An exciton moving across a magnetic field

An electron and a hole with mass ratio m_h/m_e = 1 have pseudomomentum K = 0.5 across a field B = 0.5, which puts their guiding centres K/B = 1 apart. In units with reduced mass and Coulomb coupling 1, their relative motion has H = ½p² + 0.03125(x − 1)² + 0.03125y² − 1/r. Enclose E, the lowest level with even parity under y → −y and even parity under z → −z, in the 3D continuum.

Bounds, including intermediate ones, are rounded outwards (lower ones down, upper ones up). Gaps and percentages come from the printed numbers.

Expanded, H = H₀ − 1/r with H₀ = ½p² + 0.03125ρ² − 0.0625x + 0.03125, where ρ² = x² + y². Its normal modes have Ω = 0.25 along x; Ω = 0.25 along y, and motion along z is free. So its spectrum in the sector starts at E₀ = 0.25.

Dropping the harmonic terms leaves the Coulomb level n = 1, so E ≥ −1/2. Giving 0.47p² to the attraction puts its level n = 1 at −0.5/0.94. Then H₀ − 0.47p² starts at 0.25·√0.06 ≥ 0.0612. Together, E ≥ −0.4708. From above, the trial function e^(−λr) with nℓ, abs(m) = 1s, 0 has ⟨H⟩ = 0.5λ² − λ + 0.03125 + 0.0625/λ², and λ = 1.1 gives E ≤ −0.4120.

To prove E ≥ ε, show that H − ε has no negative eigenvalue. For a share t of the kinetic energy, write H − ε = [t(p² + λ²)/2 − 1/r] + W. The bracket is diagonal in the Sturmians, which are Coulomb functions with the common exponent λ and ⟨1/r⟩ = 1. Its entries are tλn − 1, with n = radial nodes + ℓ + 1, so only the first few are negative. If W ≥ 0, then W ≥ WP(PWP)⁻¹PW for any projector P (Aronszajn), and with P on a few Sturmians that leaves a finite matrix. For one function φ, with w = ⟨s, Wφ⟩ on each Sturmian s, the determinant changes sign, so that one negative eigenvalue is lifted, if ⟨φ, Wφ⟩ + Σw²/(tλn − 1) < 0. Sturmians left out of a table have w = 0.

Take t = 0.757, λ = 1.2 and ε = −0.4228. Then H₀ − 0.3785p² starts at 0.25·√0.243 ≥ 0.12323. That is at least ε + tλ²/2 = 0.12224, so W ≥ 0. For the single Sturmian φ with nℓ, abs(m) = 1s, 0,
  Wφ = [0.2916/r − 0.26595 + 0.03125ρ² − 0.0625x]φ.
The table has each operator's element between s and φ at λ = 1. By scaling, w is their sum with the weights −0.26595/1.2 = −0.221625, 0.03125/1.2³ ≈ 0.0180845 and −0.0625/1.2² ≈ −0.0434028, plus 0.2916 for s = φ.
s (nℓ, abs(m)) | overlap | ρ² | x | w | tλn − 1 | w²/(tλn − 1)
1s, 0 | 1 | 2 | 0 | 0.10614 | −0.0916 | −0.12299
2s, 0 | −√2/2 | −3√2 | 0 | 0.079987 | 0.8168 | 0.0078329
2p, 1 | 0 | 0 | −√2 | 0.061381 | 0.8168 | 0.0046127
3s, 0 | 0 | 2√3 | 0 | 0.062647 | 1.7252 | 0.0022749
3p, 1 | 0 | 0 | √2/2 | −0.030690 | 1.7252 | 5.46e-4
3d, 0 | 0 | −√6 | 0 | −0.044298 | 1.7252 | 0.0011374
4s, 0 | 0 | −1 | 0 | −0.018085 | 2.6336 | 1.24e-4
4d, 0 | 0 | 1 | 0 | 0.018085 | 2.6336 | 1.24e-4
The last column and ⟨φ, Wφ⟩ = 0.10614 add up to −2.0e-4 < 0. That lifts the bracket's only negative entry, so E ≥ −0.4228.

A mixture φ = Σ c·s does better, at t = 0.95, λ = 1 and ε = −0.422. Then H₀ − 0.475p² starts at 0.25·√0.05 ≥ 0.055901. That covers ε + tλ²/2 = 0.053. With ⟨X⟩ for ⟨s, Xφ⟩ at λ = 1,
  w = ⟨s, Wφ⟩ = 0.05·n·c − 0.04675⟨1⟩ + 0.03125⟨ρ²⟩ − 0.0625⟨x⟩.
s (nℓ, abs(m)) | c | ⟨1⟩ | ⟨ρ²⟩ | ⟨x⟩ | w | tλn − 1 | w²/(tλn − 1)
1s, 0 | 15 | 14.2929 | 25.7574 | 1.41421 | 0.79834 | −0.05 | −12.747
2s, 0 | 1 | −8.60660 | −49.6396 | −3.00000 | −0.86138 | 0.9 | 0.82442
2p, 1 | −1 | −2.00000 | −12.0000 | −18.2132 | 0.75683 | 0.9 | 0.63644
3s, 0 | 0 | −1.22474 | 32.3656 | 2.44949 | 0.91559 | 1.85 | 0.45314
3p, 1 | 0 | 1.0000 | 18.000 | 6.6066 | 0.10284 | 1.85 | 0.00572
3d, 2 | 0 | 0 | 0 | 3.0000 | −0.18750 | 1.85 | 0.0190
3d, 0 | 0 | 0 | −28.082 | −1.7321 | −0.76931 | 1.85 | 0.31991
4s, 0 | 0 | 0 | −2.2721 | −0.70711 | −0.026809 | 2.8 | 2.57e-4
4p, 1 | 0 | 0 | −11.384 | 1.5811 | −0.45457 | 2.8 | 0.0738
4d, 2 | 0 | 0 | 0 | −1.22474 | 0.076546 | 2.8 | 0.00209
4d, 0 | 0 | 0 | 6.5147 | 0.70711 | 0.15939 | 2.8 | 0.00907
4f, 1 | 0 | 0 | 6.1968 | 0 | 0.19365 | 2.8 | 0.0134
5s, 0 | 0 | 0 | −3.1623 | 0 | −0.098822 | 3.75 | 0.00260
5p, 1 | 0 | 0 | 2.6833 | 0 | 0.083853 | 3.75 | 0.00188
5d, 0 | 0 | 0 | 2.64575 | 0 | 0.082680 | 3.75 | 0.00182
5f, 1 | 0 | 0 | −2.1909 | 0 | −0.068466 | 3.75 | 0.00125
Here Σ cw = 10.36 and the last column sums to −10.38. Their total is negative, so E ≥ −0.422.

Now P takes all Sturmians with n ≤ N. The upper bound is Rayleigh–Ritz's in the same shells, with its own λ, and both are checked in interval arithmetic.
N | functions | λ | t | lower | upper | gap/binding | seconds, given λ
1 | 1 | 1.2 | 0.757 | −0.4227 | −0.4120 | 0.016 | 0.02
2 | 3 | 1 | 0.95 | −0.42114 | −0.4186 | 0.0038 | 0.01
3 | 7 | 1.2 | 0.755 | −0.42076 | −0.42029 | 7.0e-4 | 0.02
5 | 22 | 1.2 | 0.75 | −0.4206551 | −0.420636 | 2.8e-5 | 0.02
7 | 50 | 1.5 | 0.52 | −0.42064708 | −0.42064643 | 9.7e-7 | 0.02
The binding energy obeys 0.67064643 ≤ E₀ − E ≤ 0.67064708, and relative gaps use its lower end. The earlier lower bounds fall short of the best upper one by 12% (free atom), 7.5% (shared kinetic energy), 0.32% (one-function projection) and 0.20% (mixture).

Perturbation theory from −1/2 adds 0.09375 at first order, and −0.01400 (ℓ = 0), −9/1024 (ℓ = 1) and −5/1536 (ℓ = 2) at second order. Its total, −0.4323, is below the best lower bound by 1.7% of the binding energy.

Keeping only the lowest angular momenta, at N = 5 and the same λ, with t searched afresh:
max ℓ | its weight in ψ at N = 7 (uncertified) | lower | upper
0 | 0.99090 | −0.42146 | −0.4147
1 | 0.00766 | −0.42081 | −0.4195
2 | 0.00138 | −0.420662 | −0.420575
3 | 5.2e-5 | −0.4206555 | −0.420629

The best Ritz function's moments (uncertified), with the first trial's in brackets, are ⟨1/r⟩ ≈ 1.07 (1.10), ⟨x²⟩ ≈ 0.796 (0.826), ⟨y²⟩ ≈ 0.756 (0.826), ⟨z²⟩ ≈ 0.891 (0.826) and ⟨x⟩ ≈ 0.152 (0).

Other levels, bounded the same way:
sector | level | lower | upper | level − E ≥ | ≤
even in y, odd in z | 1 | 0.03557 | 0.03559 | 0.45621 | 0.45624
odd in y, even in z | 1 | 0.16446 | 0.16447 | 0.58510 | 0.58512
odd in y, odd in z | 1 | 0.33403 | 0.33413 | 0.75467 | 0.75478

Varying K/B, which leaves E₀ the same:
K/B | binding at least | at most
0.1 | 0.69694 | 0.69695
0.6 | 0.68763 | 0.68764
1 | 0.67064 | 0.67065
1.3 | 0.65239 | 0.65241